Weighted clusters for the Kitaev model in a field on the honeycomb lattice, h = 0.2

Spins 1/2 with Pauli matrices σ = (X, Y, Z) sit on the infinite honeycomb lattice. Its 2D cell has two sites (A1, A2), and A2(−1,0) is A2 shifted by (−1,0) cells. Each cell's three bonds are equivalent, with K = 1: x-bond A1–A2; y-bond A1–A2(−1,0); z-bond A1–A2(0,−1).
H = Σ K σᵞᵢσᵞⱼ − h Σ (Xᵢ + Yᵢ + Zᵢ) counts each bond once, with h = 0.2. Here γ is the bond's own axis. Bound the ground-state energy per site, e.

Bounds are rounded outwards (lower ones down, upper ones up), and the levels in the term-by-term sum down. Gaps and percentages come from the printed numbers.

Let k be the mean of ⟨σᵞσᵞ⟩ over the bonds and m that of ⟨X + Y + Z⟩ over the sites. Then e = 1.5 k − 0.2 m. A symmetry that permutes the bonds' axes permutes X, Y and Z with them, by a rotation that includes time reversal if the permutation is odd. One bond is diagonal in Bell states, with levels −1, −1, 1, 1. X + Y + Z is ±√3. Term by term, e ≥ −(3/2) × 1 − 0.3465 = −1.8465.

Any state bounds e from above. These repeat a unit along the given cell vectors, perhaps with commuting or disjoint gates on top, so that interval arithmetic can evaluate them on the infinite lattice.
optimized unit | repeated by | e ≤
two unentangled spins | (1,0) (0,1) | −0.53 + 10⁻⁶
two spins with 3 commuting gates exp(−iθSᶻSᶻ), one a bond, in local axes | (1,0) (0,1) | −0.7355
one 16-site cluster | (3,−2) (1,2) | −0.7628
one 16-site cluster joined by four 4-site gates | (3,−2) (1,2) | −0.7744

For Anderson's cluster bound, spread one cell's total couplings, 3 for k and −0.4 for m, over the matching terms in a cluster, to make an operator W. Averaged over its symmetry copies, ⟨W⟩ = 2e in the ground state, so e ≥ λ/2 for its lowest eigenvalue λ. The weights can be tuned, and other terms added with weights that cancel over equivalent places, since neither changes that average. These are five of 18 clusters tried with tuned weights, each the best trade-off of bound and simplicity in its size range, except II, picked as a weaker contrast:
I, A1 with its three neighbours: A1, A2, A2(−1,0), A2(0,−1)
II, a hexagon: A1, A2, A1(1,0), A2(1,−1), A1(1,−1), A2(0,−1)
III, A1 with its three neighbours and three further sites: A1, A2, A2(−1,0), A2(0,−1), A1(−1,0), A1(0,−1), A2(−1,−1)
IV, a hexagon with two of its six neighbours: A1, A2, A1(1,0), A2(1,−1), A1(1,−1), A2(0,−1), A1(0,−1), A1(2,−1)
V, a bond with its four neighbours and four further sites: A1, A2, A1(1,0), A1(0,1), A2(−1,0), A2(0,−1), A1(1,−1), A1(−1,1), A2(1,−1), A2(−1,1)

The table has certified lower bounds on e, with the number of free weights in brackets. The gap is from a row's best bound to the best trial state's energy, relative to that energy's magnitude, 0.7744.
cluster | sites | bonds | equal weights | tuned weights | added one- and two-site terms | added three-site terms | gap | seconds
I | 4 | 3 | −1.0354 | −0.9996 (1) | −0.8851 (4) | none free | 14% | <0.1
II | 6 | 6 | −1.0248 | none free | −1.0095 (3) | none free | 30% | <0.1
III | 7 | 7 | −0.9917 | −0.9551 (7) | −0.8850 (89) | not run | 14% | 2
IV | 8 | 8 | −0.9717 | −0.9366 (7) | −0.8677 (116) | not run | 12% | 4
V | 10 | 11 | −0.9577 | −0.9150 (5) | not run | not run | 18% | 1
On IV, tuned weights close 18% of the gap from −0.9717 and added one- and two-site terms 35%. The 4 sites of I beat the 6 of II by 0.1244.

Number the sites of V from 1 to 10. Each row's terms share its weight evenly.
for | terms | equal weight | mean in a ground state of that W | tuned weight
k | 1–2 | 3/11 | −0.504 | 0.72
k | 1–5, 1–6, 2–3, 2–4 | 12/11 | −0.553 | 1.63
k | 3–9, 4–10, 5–8, 6–7 | 12/11 | −0.682 | 0.48
k | 7–9, 8–10 | 6/11 | −0.600 | 0.17
m | 1, 2 | −0.08 | −0.018 | −0.12
m | 3, 4, 5, 6 | −0.16 | 0.356 | −0.17
m | 7, 8, 9, 10 | −0.16 | 0.291 | −0.11
Equal weights let k be −0.682 on 3–9 but −0.504 on the equivalent 1–2. Tuning gives these two terms the weights 0.12 and 0.72, and both means become −0.555 in a mixture of the tuned W's lowest states. With these rounded weights, interval Cholesky factorization proves W ≥ −1.8302, so e ≥ −0.9151. The table's −0.9150 comes from a separate certificate, with the weights tuned to seven decimals.

The best lower bound is the table's entry for IV with added one- and two-site terms, whose certificate isn't printed. So −0.8677 ≤ e ≤ −0.7744, which is 0.2444 to 0.3377 below the unentangled state's −0.53. Diagonalizing 16 sites with periods (3,−2) (1,2) gives an uncertified −0.8068.
uncertified mean | optimum of cluster IV | best trial state | difference × coefficient in e
k | −0.5524 | −0.4930 | 0.0891
m | 0.1948 | 0.1747 | 0.0040
The last column adds up to 0.0931, which differs from cluster IV's gap of 0.0933 owing to rounding.

Retuning cluster IV, without added terms, at other values of h gives these bounds, beside its uncertified means:
h | e ≥ | k | m
0 | −0.8486 | −0.57 | 0.004
0.4 | −1.0564 | −0.52 | 0.69
0.6 | −1.2153 | −0.45 | 0.90
1 | −1.6475 | −0.27 | 1.25
Used as a trial state at another h, the original ground state has energy e + (−m)(h − 0.2), which can't be below that row's bound. Since e ≤ −0.7744, h = 1 gives m ≤ (−1.6475 + 0.7744)/(−0.8) ≤ 1.092 and h = 0 gives m ≥ (−0.8486 + 0.7744)/0.2 ≥ −0.371.